Blume–Emery–Griffiths model on the stretched diamond lattice, with J₁, J₂, K₁ and D

The infinite stretched diamond lattice has sites (0,0,0), (1,1,1), repeated with periods (2,2,0), (2,−2,0) and (2,0,2), with metric R² = x² + y² + 3z². Each site has a spin S = 0 or ±1, and H = Σ J SᵢSⱼ + Σ K Sᵢ²Sⱼ² + Σ D Sᵢ², counting each pair once, with couplings labelled by symmetry class.

class | R² | example | pairs per site
1 | 5 | (0,0,0) to (1,1,1) | 2
2 | 8 | (0,0,0) to (2,2,0) | 2

Bound the ground-state energy per site, E₀, for (J₁, J₂, K₁, D) = (3, 1, 1, 1), (−5, 1, 3, 1) and (−5, 4, −2, 9).

With spatial averages Q = ⟨S²⟩, C = ⟨SᵢSⱼ⟩ and X = ⟨Sᵢ²Sⱼ²⟩, the energy per site is E = 2J₁C₁ + 2J₂C₂ + 2K₁X₁ + DQ. An inequality that holds in every state of a small cluster can be averaged over all the cluster's symmetry images. That makes it a linear constraint on these moments in any configuration, periodic or not. Below, a, b, c, … are the values on a cluster's sites, in order, and brackets give the classes of their pairs. Each step adds a constraint that the last optimum violates, and minimizes E again. The steps were picked from a wider search, with the final certificate known.

For (3, 1, 1, 1), E = Q + 6C₁ + 2C₂ + 2X₁. Term by term, E ≥ −8 at the moments (Q, C₁, C₂, X₁) = (0, −1, −1, 0).
On the pair a (0,0,0), b (1,1,1) [in class 1], ab + a²b² ≥ 0 in all 3² states, so L₁ = C₁ + X₁ ≥ 0. It was −1 at the last optimum; now linear programming gives E ≥ −6 at (0, −1, −1, 1).
On the sites of L₁, a² + b² − 2a²b² ≥ 0 in all 3² states, so L₂ = Q − X₁ ≥ 0. It was −1; now E ≥ −5 at (1, −1, −1, 1).
On the triangle a (0,0,0), b (2,2,0), c (1,1,1) [ac, bc in class 1; ab in 2], a² + b² + 2c² + 2ab + 2ac + 2bc − a²c² − b²c² ≥ 0 in all 3³ states, so L₃ = 2Q + 2C₁ + C₂ − X₁ ≥ 0. It was −2; now E ≥ −7/3 at (1, −1/3, −1, 1/3).
On the sites of L₁, −a² − b² + a²b² ≥ −1 in all 3² states, so L₄ = 1 − 2Q + X₁ ≥ 0. It was −2/3; now E ≥ −3/2 at (1/2, 0, −1, 0).
On the sites of L₃, a² + b² + 2ab + ac + bc ≥ 0 in all 3³ states, so L₅ = Q + C₁ + C₂ ≥ 0. It was −1/2; now E ≥ −4/3 at (2/3, −1/3, −1/3, 1/3).
The certificate is E + 4/3 = (7/3)L₁ + (5/3)L₃ + (4/3)L₄ + (1/3)L₅, in which no term is negative. From above, a search of periodic cells suggests S = −1 where y ≡ 0 mod 3; S = +1 for 1; otherwise S = 0 (6-site cell). Per cell SᵢSⱼ sums to −4 over 12 and −4 over 12 pairs, which matches the optimum, so E₀ = −4/3.
Relative to the ordering energy (a uniformly random configuration’s energy minus this one’s), 14/9 + 4/3 = 26/9, the gap went 231%, 162%, 127%, 35%, 5.8%, 0, and dropping one constraint reopens it to 75% (L₁), 58% (L₃), 23% (L₄) or 5.8% (L₅). For general couplings the multipliers are (2J₁ − 4J₂ + 4K₁ + D)/3 on L₁, (4J₁ − 2J₂ − 4K₁ − D)/3 on L₃, (2J₁ + 2J₂ − 2K₁ − 2D)/3 on L₄ and (8J₂ + 4K₁ + D − 4J₁)/3 on L₅. Varying J₂ alone, the proof holds for 7/8 ≤ J₂ ≤ 11/4. Below 7/8 the structure is beaten by S = −1 where x ≡ 0 mod 2; otherwise S = +1 (2-site cell), with moments (1, −1, 1, 1). Above 11/4 it is beaten by S = −1 where y ≡ 0, 1 mod 4; otherwise S = +1 (4-site cell), with moments (1, 0, −1, 1).

For (−5, 1, 3, 1), E = Q − 10C₁ + 2C₂ + 6X₁. With L₁ to L₅, E ≥ −12 at (0, 1, −1, 0).
On the sites of L₁, the integer N = b−a has ⟨N⟩ = 0 and ⟨N²⟩ = 2Q − 2C₁, so N(N−1) ≥ 0 gives L₆ = Q − C₁ ≥ 0. It was −1; now E ≥ −13/2 at (1/2, 1/2, −1, 0).
On the sites of L₁, −ab + a²b² ≥ 0 in all 3² states, so L₇ = −C₁ + X₁ ≥ 0. It was −1/2; now E ≥ −5 at (1, 1, −1, 1).
On the sites of L₃, (2c−a−b)(2c−a−b−1) ≥ 0 gives L₈ = 3Q − 4C₁ + C₂ ≥ 0. It was −2; now E ≥ −17/8 at (5/8, 1/4, −7/8, 1/4).
On (0,0,0), (2,2,0) [in class 2], a² + b² + 2ab ≥ 0 in all 3² states, so L₉ = Q + C₂ ≥ 0. It was −1/4; now E ≥ −2 at (2/3, 1/3, −2/3, 1/3).
On the sites of L₃, a² + b² + 2c² + 2ab − 2ac − 2bc − a²c² − b²c² ≥ 0 in all 3³ states, so L₁₀ = 2Q − 2C₁ + C₂ − X₁ ≥ 0. It was −1/3; now E ≥ −7/5 at (3/5, 1/5, −3/5, 1/5).
On the sites of L₃, a² + b² + 2ab − ac − bc ≥ 0 in all 3³ states, so L₁₁ = Q − C₁ + C₂ ≥ 0. It was −1/5; now E ≥ −4/3 at (2/3, 1/3, −1/3, 1/3).
The certificate is E + 4/3 = (4/3)L₄ + (19/3)L₇ + (5/3)L₁₀ + (1/3)L₁₁. Take S = −1 where y ≡ 0, 1 mod 6; S = +1 for 3, 4; otherwise S = 0 (6-site cell). Per cell SᵢSⱼ sums to 4 over 12 and −4 over 12 pairs, which matches the optimum, so E₀ = −4/3.
Relative to the ordering energy, 10/3 + 4/3 = 14/3, the gap went 229%, 111%, 79%, 17%, 14%, 1.4%, 0, and dropping one constraint reopens it to 14% (L₄), 46% (L₇), 8.9% (L₁₀) or 1.4% (L₁₁). The simpler choice of S = −1 everywhere has moments (1, 1, 1, 1), so the certificate's nonzero term is L₁₁ = 1, and it lies (1/3)·1 = 1/3 above the lower bound.

For (−5, 4, −2, 9), E = 9Q − 10C₁ + 8C₂ − 4X₁. With L₁ to L₁₁, E ≥ −3 at (1, 0, −1, 1).
The certificate is E + 3 = L₄ + L₉ + 5L₁₀ + 2(1 + C₂). Take S = −1 where y ≡ 0, 1 mod 4; otherwise S = +1 (4-site cell). Per cell SᵢSⱼ sums to 0 over 8 and −8 over 8 pairs, which matches the optimum, so E₀ = −3.
Relative to the ordering energy, 38/9 + 3 = 65/9, dropping one constraint reopens the gap to 18% (L₁₀). Dropping just L₄ or L₉ costs nothing. As X₁ = 1 + L₄ + 2L₉ − 2(1 + C₂), and X₁ ≤ 1 always, any configuration within ε of E₀ has 1 − ε ≤ X₁ ≤ 1.

The searches whose results were kept took 0.03 s, with candidate clusters and inequalities already listed.